An SU(N) antiferromagnet on a graph of seven sites and 14 bonds

Each site has one of N colours A, B, …, and Pᵢⱼ swaps two sites. Enclose the lowest eigenvalue E₀ of
  (a) H = P₁₂ + P₁₃ + P₁₄ + 2P₂₃ + 2P₂₄ + P₂₅ + 4P₂₆ + 2P₃₄ + P₃₅ + 4P₃₆ + P₄₅ + 4P₄₆ + 2P₅₆ + P₆₇, with N = 3
  (b) H = P₁₂ + P₁₃ + P₁₄ + P₂₃ + P₂₄ + P₂₅ + P₂₆ + P₃₄ + P₃₅ + P₃₆ + P₄₅ + 2P₄₆ + P₅₆ + P₆₇, with N = 3
  (c) H = 2P₁₂ + 2P₁₃ + 2P₁₄ + 3P₂₃ + 3P₂₄ + 2P₂₅ + 2P₂₆ + 3P₃₄ + 2P₃₅ + 2P₃₆ + 2P₄₅ + 2P₄₆ + 4P₅₆ + 4P₆₇, with N = 3

Bounds are rounded outwards (lower ones down, upper ones up). Percentages come from the rounded numbers as printed.

(a) Each swap is ±1, so E₀ ≥ −27. A group of sites is classified by Young diagrams of at most N rows, written by their row lengths. The sum of the swaps of a new site with the group equals the content of the new box, its column minus its row (Jucys and Murphy). Too few colours forbid the lowest contents. All the swaps within a group add up to the sum of its contents. The swaps of two new sites with a group add up to their two contents minus their own swap, which must be 1 if their boxes share a row and −1 if they share a column. Split H into the left sides of
  P₁₂ + P₁₃ + P₁₄ + P₂₆ + P₃₆ + P₄₆ ≥ −3: adding 1 and 6 to {2, 3, 4} gives at least 1 + 2 − 1 from (1, 1, 1), 0 − 2 − 1 from (2, 1), −1 + 0 − 1 from (3)
  P₂₆ + P₃₆ + P₄₆ + P₅₆ + P₆₇ ≥ −2: site 6's box has content at least 1 − N = −2
  P₂₃ + P₂₄ + P₂₅ + P₂₆ + P₃₄ + P₃₅ + P₃₆ + P₄₅ + P₄₆ + P₅₆ ≥ −2: the narrowest diagram has contents 0, −1, −2, 1, 0
  P₂₃ + P₂₄ + P₂₆ + P₃₄ + P₃₆ + P₄₆ ≥ −2: the narrowest diagram has contents 0, −1, −2, 1
The shared terms add up: 1 + 1 + 1 + 1 = 4 for P₂₆, P₃₆, P₄₆; 1 + 1 = 2 for P₅₆, P₂₃, P₂₄, P₃₄. So E₀ ≥ −9.

For an upper bound, take the antisymmetric states of colours ABC on sites 1, 2 and 5; ABC on sites 3, 4 and 6; A on site 7. A swap is −1 within a group, and between groups its mean is the chance that the two colours agree. So ⟨H⟩ = −1 + 1/3 + 1/3 + 2·(1/3) + 2·(1/3) − 1 + 4·(1/3) + 2·(−1) + 1/3 + 4·(−1) + 1/3 + 4·(−1) + 2·(1/3) + 1/3 = −7.

Hence −9 ≤ E₀ ≤ −7, a gap of 13% of the trial energy's depth below the spectrum's mean (at 9). Numerically (uncertified) E₀ ≈ −8.4032, so the upper bound has 70% of the slack.

(b) Each swap is ±1, so E₀ ≥ −15. Split H into the left sides of
  (1/4)(P₁₂ + P₁₃ + P₂₅ + P₃₅) ≥ −1/2: adding 1 and 5 to {2, 3} gives at least 1 − 2 − 1 from (1, 1), −1 + 0 − 1 from (2)
  (1/4)(P₁₂ + P₂₅ + P₂₆ + P₁₄ + P₄₅ + P₄₆) ≥ −3/4: adding 2 and 4 to {1, 5, 6} gives at least 1 + 2 − 1 from (1, 1, 1), 0 − 2 − 1 from (2, 1), −1 + 0 − 1 from (3)
  (1/4)(P₁₃ + P₃₅ + P₃₆ + P₁₄ + P₄₅ + P₄₆) ≥ −3/4: adding 3 and 4 to {1, 5, 6} gives at least 1 + 2 − 1 from (1, 1, 1), 0 − 2 − 1 from (2, 1), −1 + 0 − 1 from (3)
  (1/4)(P₂₆ + P₄₆ + P₆₇) ≥ −1/2: site 6's box has content at least −2
  (1/4)(P₃₆ + P₄₆ + P₆₇) ≥ −1/2: site 6's box has content at least −2
  (1/2)(P₄₆ + P₅₆ + P₆₇) ≥ −1: site 6's box has content at least −2
  (1/2)(P₁₂ + P₁₃ + P₁₄ + P₂₃ + P₂₄ + P₃₄) ≥ −1: the narrowest diagram has contents 0, −1, −2, 1
  (1/2)(P₂₃ + P₂₄ + P₂₅ + P₂₆ + P₃₄ + P₃₅ + P₃₆ + P₄₅ + P₄₆ + P₅₆) ≥ −1: the narrowest diagram has contents 0, −1, −2, 1, 0
Here 1/4 + 1/4 + 1/2 = 1 for P₁₂, P₁₃, P₂₅, P₃₅, P₂₆, P₁₄, P₄₅, P₃₆, P₆₇; 1/4 + 1/4 + 1/4 + 1/4 + 1/2 + 1/2 = 2 for P₄₆; 1/2 + 1/2 = 1 for P₅₆, P₂₃, P₂₄, P₃₄. So E₀ ≥ −6.

For an upper bound, take the antisymmetric states of colours ABC on sites 1, 2 and 3; ABC on sites 4, 5 and 6; A on site 7. So ⟨H⟩ = −1 − 1 + 1/3 − 1 + 1/3 + 1/3 + 1/3 + 1/3 + 1/3 + 1/3 − 1 + 2·(−1) − 1 + 1/3 = −13/3 ≤ −4.3333.

Hence −6 ≤ E₀ ≤ −4.3333, a gap of 18% of the trial energy's depth below the spectrum's mean (at 5). Numerically E₀ ≈ −4.8583, so the lower bound has 69% of the slack.

(c) Each swap is ±1, so E₀ ≥ −35. Split H into the left sides of
  (1/4)(P₁₂ + P₁₃ + P₁₄ + P₂₅ + P₃₅ + P₄₅) ≥ −3/4: adding 1 and 5 to {2, 3, 4} gives at least 1 + 2 − 1 from (1, 1, 1), 0 − 2 − 1 from (2, 1), −1 + 0 − 1 from (3)
  (1/2)(P₂₅ + P₃₅ + P₄₅ + P₅₆) ≥ −1: site 5's box has content at least −2
  (3/4)(P₂₆ + P₅₆ + P₆₇) ≥ −3/2: site 6's box has content at least −2
  (3/4)(P₃₆ + P₅₆ + P₆₇) ≥ −3/2: site 6's box has content at least −2
  (3/4)(P₄₆ + P₅₆ + P₆₇) ≥ −3/2: site 6's box has content at least −2
  (7/4)(P₁₂ + P₁₃ + P₁₄ + P₂₃ + P₂₄ + P₃₄) ≥ −7/2: the narrowest diagram has contents 0, −1, −2, 1
  (5/4)(P₂₃ + P₂₄ + P₂₅ + P₂₆ + P₃₄ + P₃₅ + P₃₆ + P₄₅ + P₄₆ + P₅₆) ≥ −5/2: the narrowest diagram has contents 0, −1, −2, 1, 0
  (7/4)P₆₇ ≥ −7/4
Here 7/4 + 3/4 + 3/4 + 3/4 = 4 for P₆₇; 1/4 + 7/4 = 2 for P₁₂, P₁₃, P₁₄; 1/4 + 1/2 + 5/4 = 2 for P₂₅, P₃₅, P₄₅; 1/2 + 3/4 + 3/4 + 3/4 + 5/4 = 4 for P₅₆; 3/4 + 5/4 = 2 for P₂₆, P₃₆, P₄₆; 7/4 + 5/4 = 3 for P₂₃, P₂₄, P₃₄. So E₀ ≥ −14.

For an upper bound, take the antisymmetric states of colours A on site 1; ABC on sites 2, 3 and 4; ABC on sites 5, 6 and 7. So ⟨H⟩ = 2·(1/3) + 2·(1/3) + 2·(1/3) + 3·(−1) + 3·(−1) + 2·(1/3) + 2·(1/3) + 3·(−1) + 2·(1/3) + 2·(1/3) + 2·(1/3) + 2·(1/3) + 4·(−1) + 4·(−1) = −11.

Hence −14 ≤ E₀ ≤ −11, a gap of 13% of the trial energy's depth below the spectrum's mean (at 35/3). Numerically E₀ ≈ −11.0000, so the lower bound has all of the slack.